Chiral XY chain in the potential 0.3(1 − cos x) + 0.1(1 − cos 2x)

An infinite classical chain has planar spins at angles xᵢ, and H = Σ [W(xᵢ₊₁ − xᵢ) + V(xᵢ)], with W(d) = 1 − cos(d − a) and V(x) = 0.3(1 − cos x) + 0.1(1 − cos 2x). Bound the least energy per site, E₀, over all configurations and mean twists, for a = 40°, 75°, 90°, 115°, 150° and 155°.

Bounds are rounded outwards (lower ones down, upper ones up). Gaps come from the printed bounds.

Give the link from x to y the energy W(y − x) + (V(x) + V(y))/2 + u(y) − u(x). For any bounded u the last two terms telescope, so the cheapest link bounds E₀ from below. The symmetry (x, y) → (−y, −x) allows an odd u, so take u = Σ bₘ sin mx, with m = 1 to n. A linear program chooses the bₘ, and interval arithmetic on a refined grid, with a bound on the curvature between its points, proves each minimum. By periodicity only |y − x − a| ≤ π matters.

For a = 40°, the trial state, from a search of periodic ones, has every x = 0°. It gives E₀ ≤ 0.23396, while states with mean steps of 51.4° and 60° lie 62% and 83% higher (such comparisons use unrounded energies, and omit rivals with periods over 7 sites, which can lie closer or slightly lower). With u = 0 a cheapest link runs from about −17° to 17°, and changes sin x by 0.58, which a chain cannot do on average. Percentages are relative to the upper bound.

n | bₘ | lower bound | gap
0 | – | 0.0356 | 85%
1 | 0.45 | 0.2148 | 8.2%
2 | 0.530, 0.055 | 0.23395 | 0.0043%

For a = 75°, the trial state takes x = 0°, 56.9°, 139°, 221°, 303.1° and repeats 360° further on, a mean step of 72°. It gives E₀ ≤ 0.37996, while states with mean steps of 60° and 90° lie 6.2% and 10% higher. With u = 0 a cheapest link runs from about −33° to 33°, and changes sin x by 1.1.

n | bₘ | lower bound | gap
0 | – | 0.119 | 69%
1 | 0.216 | 0.3357 | 12%
2 | 0.2105, 0.0215 | 0.3662 | 3.6%
3 | 0.2061, 0.0216, 0.0081 | 0.37840 | 0.41%
5 | not listed | 0.37969 | 0.071%

For a = 90°, the trial state takes x = 36.8°, 131.8°, 228.2°, 323.2° and repeats 360° further on, a mean step of 90°. It gives E₀ ≤ 0.38496, while states with mean steps of 102.9° and 72° lie 7.1% and 11% higher. With u = 0 a cheapest link runs from about −39° to 39°, and changes sin x by 1.3.

n | bₘ | lower bound | gap
0 | – | 0.167 | 57%
1 | 0.166 | 0.3697 | 4.0%
2 | 0.1603, 0.0056 | 0.3743 | 2.8%
3 | 0.15645, 0.00515, 0.00823 | 0.38468 | 0.073%

For a = 115°, the trial state takes x = 51.7°, 180°, 308.3° and repeats 360° further on, a mean step of 120°. It gives E₀ ≤ 0.38285, while states with mean steps of 102.9° and 90° lie 7.0% and 25% higher. With u = 0 a cheapest link runs from about −51° to 51°, and changes sin x by 1.6.

n | bₘ | lower bound | gap
0 | – | 0.257 | 33%
1 | 0.09 | 0.3537 | 7.6%
2 | 0.1037, −0.0193 | 0.37896 | 1.0%
3 | 0.0985, −0.0226, 0.0175 | 0.38203 | 0.21%
5 | not listed | 0.38280 | 0.013%

For a = 150°, the trial state has 19 relaxed values of x (not listed) and repeats 2880° further on, a mean step of 151.6°. It gives E₀ ≤ 0.38429, while states with mean steps of 154.3° and 144° lie 0.027% and 1.6% higher. With u = 0 a cheapest link runs from about 2° to 153°, and changes sin x by 0.42. A step is skipped if the linear program's unrounded optimum gains under 0.1% on the step before.

n | bₘ | lower bound | gap
0 | – | 0.3046 | 21%
1 | 0.04 | 0.3121 | 19%
2 | 0.052, −0.081 | 0.3679 | 4.3%
3 | 0.051, −0.078, −0.009 | 0.37453 | 2.5%
5 | not listed | 0.38323 | 0.28%
8 | – | gains under 0.1% | –

For a = 155°, the trial state takes x = 0°, 170.7°, 340.4°, 497.1°, 654°, 786°, 942.9°, 1099.6°, 1269.3° and repeats 1440° further on, a mean step of 160°. It gives E₀ ≤ 0.37984, while states with mean steps of 154.3° and 180° lie 0.46% and 3.6% higher. With u = 0 a cheapest link runs from about 2° to 158°, and changes sin x by 0.34.

n | bₘ | lower bound | gap
0 | – | 0.3034 | 20%
1 | 0.03 | 0.3085 | 19%
2 | 0.044, −0.096 | 0.3609 | 5.0%
3 | 0.0456, −0.0976, −0.0093 | 0.3682 | 3.1%
5 | not listed | 0.37801 | 0.48%
8 | not listed | 0.37958 | 0.068%

The lower bounds took 7 s.